Bounds from concavity in the Emery model on the CuO₂ plane

Spin-½ holes move on an infinite two-dimensional lattice with sites A, B and C in each cell. A is copper, and the rest oxygen. Each cell's bonds, with the far end's cell offset in brackets, are A–B, A–C, B–A(1,0), C–A(0,1). Coordination numbers are 4 for A, and 2 for B and C.

  H = Σ_bonds [−t T_ij + V n_i n_j] + Σ_sites [U d_i + ε n_i],

with T_ij = Σ_σ (c†_iσ c_jσ + h.c.), n_i = n_i↑ + n_i↓ and d_i = n_i↑ n_i↓. Here t = 1 and V = 1; U = 10, ε = 0 on A; U = 4, ε = 3 on B and C. There are n = 1/2 holes per site, or 3/2 per cell, and e is the ground-state energy per site. What do energy bounds at other values of V prove about w = ⟨∂H/∂V⟩ per site, in any ground state at V = 1?

Bounds on e and w are rounded outwards (lower ones down, upper ones up). Gaps come from the printed numbers.

Here w = (4/3)⟨n_i n_j⟩, averaged over equivalent terms. The ground state at V = 1 is a trial state at any other V, so e(V) ≤ e(1) + (V − 1)w. A lower bound at a larger V therefore limits w from below, and one at a smaller V from above.

Lower bounds come from Anderson's argument. In a symmetry-averaged state equivalent terms have equal means, so one cell of H − μ Σ n_i has the same mean as any cluster operator h with the same total coefficient for each type of term. That mean is at least the lowest level of h over all particle numbers. The equivalent sites are B ~ C. The coefficients are optimized on the sites A00 B00 C00 A01, and then on A01 B01 A10 C10 A11 B11 C11 A12, there with T_ij and S_i·S_j allowed on further pairs (S_i the spin at i), in 10 s a point. Sites are named by position, so B10 is site B of cell (1,0). Upper bounds are from mean-field states or strips in matrix-product states of bond dimension up to 64. The gap between the two is given relative to the energy that the upper bound gains over uncorrelated sites, filled at random so as to minimize just the on-site terms.

At V = 1, with sites numbered from 1 as listed, the coefficients on four sites, at μ = 3.28, round to
  h = −1.1 T_12 − 1.55 T_13 − 1.35 T_34 + 8.22 d_1 + 1.78 d_4 + 2.15 d_2 + 5.85 d_3 + 1.71 n_1 n_2 + 2.57 n_1 n_3 − 0.28 n_3 n_4 − 0.85 n_2 + 0.29 n_3 − 3.07 n_1 − 0.21 n_4.
With 0, 1, 2, … holes the lowest levels are about 0.00, −4.07, −5.132, −5.128, −4.38, −1.55, 2.35, 11.83, 26.32. The proved minimum gives e ≥ [−5.1317 + 3.28 × 1.5]/3 ≥ −0.071.

At V = 2, the coefficients on four sites, at μ = 4.48, round to
  h = −1.14 T_12 − 1.61 T_13 − 1.25 T_34 + 8.55 d_1 + 1.45 d_4 + 1.72 d_2 + 6.28 d_3 + 2.45 n_1 n_2 + 4.52 n_1 n_3 + 1.03 n_3 n_4 − 1.31 n_2 − 1.65 n_3 − 3.83 n_1 − 0.65 n_4.
The levels are about 0.00, −5.03, −6.335, −6.337, −5.76, −2.73, 2.68, 15.66, 35.12. The proved minimum gives e ≥ [−6.3370 + 4.48 × 1.5]/3 ≥ 0.127. A separate certificate, not shown, has less rounded coefficients, and its own minimum over all particle numbers gives 0.128.

The table's other lower bounds, including all those on 8 sites, come from separate certificates that are not shown. Unless stated otherwise, what follows uses the better lower bound in each row.
V | lower bound, 4 sites | lower bound, 8 sites | upper bound | uncorrelated sites | gap
0 | −0.308 | −0.133 | – | – | –
0.25 | −0.241 | −0.058 | – | – | –
0.5 | −0.183 | 0.016 | 0.157 | 0.667 | 28%
0.75 | −0.126 | 0.089 | – | – | –
1 | −0.071 | 0.160 | 0.304 | 0.833 | 27%
1.5 | 0.033 | 0.299 | – | – | –
2 | 0.128 | 0.431 | 0.610 | 1.167 | 32%
3 | 0.283 | 0.661 | – | – | –
4 | 0.393 | 0.786 | – | – | –

The chords from V = 1 are:
  to 0: w ≤ (0.304 + 0.133) ≤ 0.437
  to 0.25: w ≤ (0.304 + 0.058)/0.75 ≤ 0.483
  to 0.5: w ≤ (0.304 − 0.016)/0.5 ≤ 0.576
  to 0.75: w ≤ (0.304 − 0.089)/0.25 ≤ 0.860
  to 1.5: w ≥ (0.299 − 0.304)/0.5 ≥ −0.010
  to 2: w ≥ (0.431 − 0.304) ≥ 0.127
  to 3: w ≥ (0.661 − 0.304)/2 ≥ 0.178
  to 4: w ≥ (0.786 − 0.304)/3 ≥ 0.160
So 0.178 ≤ w ≤ 0.437, from V = 3 and 0. The trial state has 0.301 (uncertified). With four sites the range is 0.029 to 0.612. The short chord to 1.5 is not the best, and over so small a step the gap 0.144 amounts to 0.29 in w.

At V = 0.5 the best chords go to 3 and 0: w ≥ (0.661 − 0.157)/2.5 ≥ 0.201 and w ≤ (0.157 + 0.133)/0.5 ≤ 0.580, against 0.307 in the trial state.
At V = 2 the best chords go to 4 and 0: w ≥ (0.786 − 0.610)/2 ≥ 0.088 and w ≤ (0.610 + 0.133)/2 ≤ 0.372, against 0.285 in the trial state.
These two ranges overlap, so they do not prove that w changes at all. Concavity also fills in the table: e(1.25) is at least the average of 0.160 and 0.299, so at least 0.229, and at most 0.304 + 0.25 × (0.437) ≤ 0.414.